Boundary terms in a cluster bound for the Hubbard model with exchange on the chain at n = 1/3

Spin-½ electrons move on an infinite one-dimensional lattice. The bonds are j–(j+1). Each site has two bonds.

  H = Σ_bonds [−t T_ij + J S_i·S_j] + Σ_sites U d_i,

with T_ij = Σ_σ (c†_iσ c_jσ + h.c.), n_i = n_i↑ + n_i↓, d_i = n_i↑ n_i↓ and S_i the spin at i. Here t = 1, J = −1 and U = 2. There are n = 1/3 electrons per site, and e is the ground-state energy per site.

Take 4 consecutive sites, numbered 1 to 4. Which equalities between the means of equivalent operators raise its lower bound on e most, starting from equal weights?

Bounds are rounded outwards (lower ones down, upper ones up). Gaps and percentages come from the printed numbers.

Averaging a ground state over the lattice's symmetries keeps its energy and gives equivalent terms equal means. So if a cluster operator h has the same total coefficient, for each type of term, as one cell of H − μ Σ n_i, then e − (1/3)μ = ⟨h⟩, which is at least the lowest level λ of h over all sectors of particle number and Sᶻ. Each bound has its own best μ, and a cluster's means refer to a mixture of the lowest states of h with the right density. The cluster has the bonds 12 23 34. Equal weights give
  h = −(1/3)(T_12 + T_23 + T_34) + 0.5(d_1 + d_2 + d_3 + d_4) − (1/3)(S_1·S_2 + S_2·S_3 + S_3·S_4) − μ[0.25(n_1 + n_2 + n_3 + n_4)],
and e ≥ −0.6456 at μ ≈ −1.27. The largest sector has 36 states. Some of the means that should agree are (uncertified)
  d_1 0.003, d_2 0.023;
  T_12 0.618, T_23 0.875;
  S_1·S_2 −0.020, S_2·S_3 −0.057;
  n_1 0.219, n_2 0.448.

Upper bounds come from trial states. Uncorrelated sites, filled at random so as to minimize just the on-site terms, have energy 0. A Hartree–Fock state (local spins up to 0.17, a net spin of 0.17 per site) gives e ≤ −0.5601. Matrix-product states of bond dimension 16, 40 and 100 give e ≤ −0.5728, −0.5736 and −0.5737. A gap is the distance from a lower bound to −0.5737, relative to the energy 0.5737 gained over the uncorrelated sites.

If operators F and G are equivalent in the lattice, a multiple of F − G may be added to h, and the best one forces ⟨F⟩ = ⟨G⟩. Below, operators are averaged over the permutations generated by (1 4)(2 3). We write X_ij = Σ_σ (c†_iσ c_jσ + h.c.) n_i,−σ, Y_ij = Σ_σ (c†_iσ c_jσ + h.c.)(n_i,−σ − n_j,−σ)² and R_kij = c†_k↑ c†_k↓ (c_i↓ c_j↑ + c_j↓ c_i↑) + h.c. For the five types of operator whose means disagree most, among simple ones on up to three orbitals, imposing just the most violated relation gives
  T_23 − T_12, with mean 0.257: e ≥ −0.6247;
  n_2 − n_1, with mean 0.229: e ≥ −0.6146;
  Y_23 − Y_12, with mean 0.141: e ≥ −0.6308;
  X_23 − X_12, with mean 0.092: e ≥ −0.6299;
  X_24 − X_13, with mean 0.066: e ≥ −0.6342.
Each step below makes such trials and keeps the best, reoptimizing all coefficients.
step | F | G | ⟨F⟩, ⟨G⟩ before | both after | lower bound | its rise as a share of the starting gap
1 | n_2 | n_1 | 0.448, 0.219 | 0.333 | −0.6146 | 43%
2 | Y_23 | Y_12 | 0.115, 0.072 | 0.091 | −0.6118 | 3.9%
3 | R_234 | R_123 | 0.047, 0.043 | 0.045 | −0.6117 | 0.1%

Steps 2 and 3 bring in operators that h did not contain. Rounded to three decimals, the final certificate, at μ = −1.293, adds to h
  0.231(n_2 − n_1) + 0.129(Y_23 − Y_12) + 0.03(R_234 − R_123).
With 0, 1, 2, … electrons the lowest levels are about 0.00, −0.181, −0.181, −0.02, 0.29, 1.11, 2.07, 3.16, 4.59. The proved minimum gives e ≥ −0.1808 − 1.293 × 1/3 = −0.6118. A separate certificate, not shown, has less rounded coefficients, and its own minimum over all particle numbers gives −0.6117.

Optimizing the weights of H's terms imposes 4 relations and gives −0.6116. Whole families, with P_ij = c†_i↑ c†_i↓ c_j↓ c_j↑ + h.c. and S_ij = ½ c†_i σ c_j + h.c. (σ being the Pauli matrices), add next to nothing to that. The trials were of n_i n_j, P_ij, X_ij, Y_ij, n_i d_j, d_i d_j, n_k T_ij, S_k·S_ij, R_kij, d_k T_ij, n_k S_i·S_j and d_k S_i·S_j, alone and in combination.

The gap 0.0379 of the best bound splits among the terms of H by the difference of their uncertified means:
term | coefficient per site | mean in the bound | in the best trial state | part of the gap
d_i | 2 | 0.0085 | 0.0088 | 0.0006
T_ij | −1 | 0.6512 | 0.6127 | 0.0385
S_i·S_j | −1 | −0.0226 | −0.0214 | −0.0012

Result: −0.6116 ≤ e ≤ −0.5737, a gap of 6.6%. The lower bound comes from optimizing the weights of H's terms, by a separate certificate that is not shown. The best mean-field energy found, −0.5601, is too high by 0.0136 to 0.0515.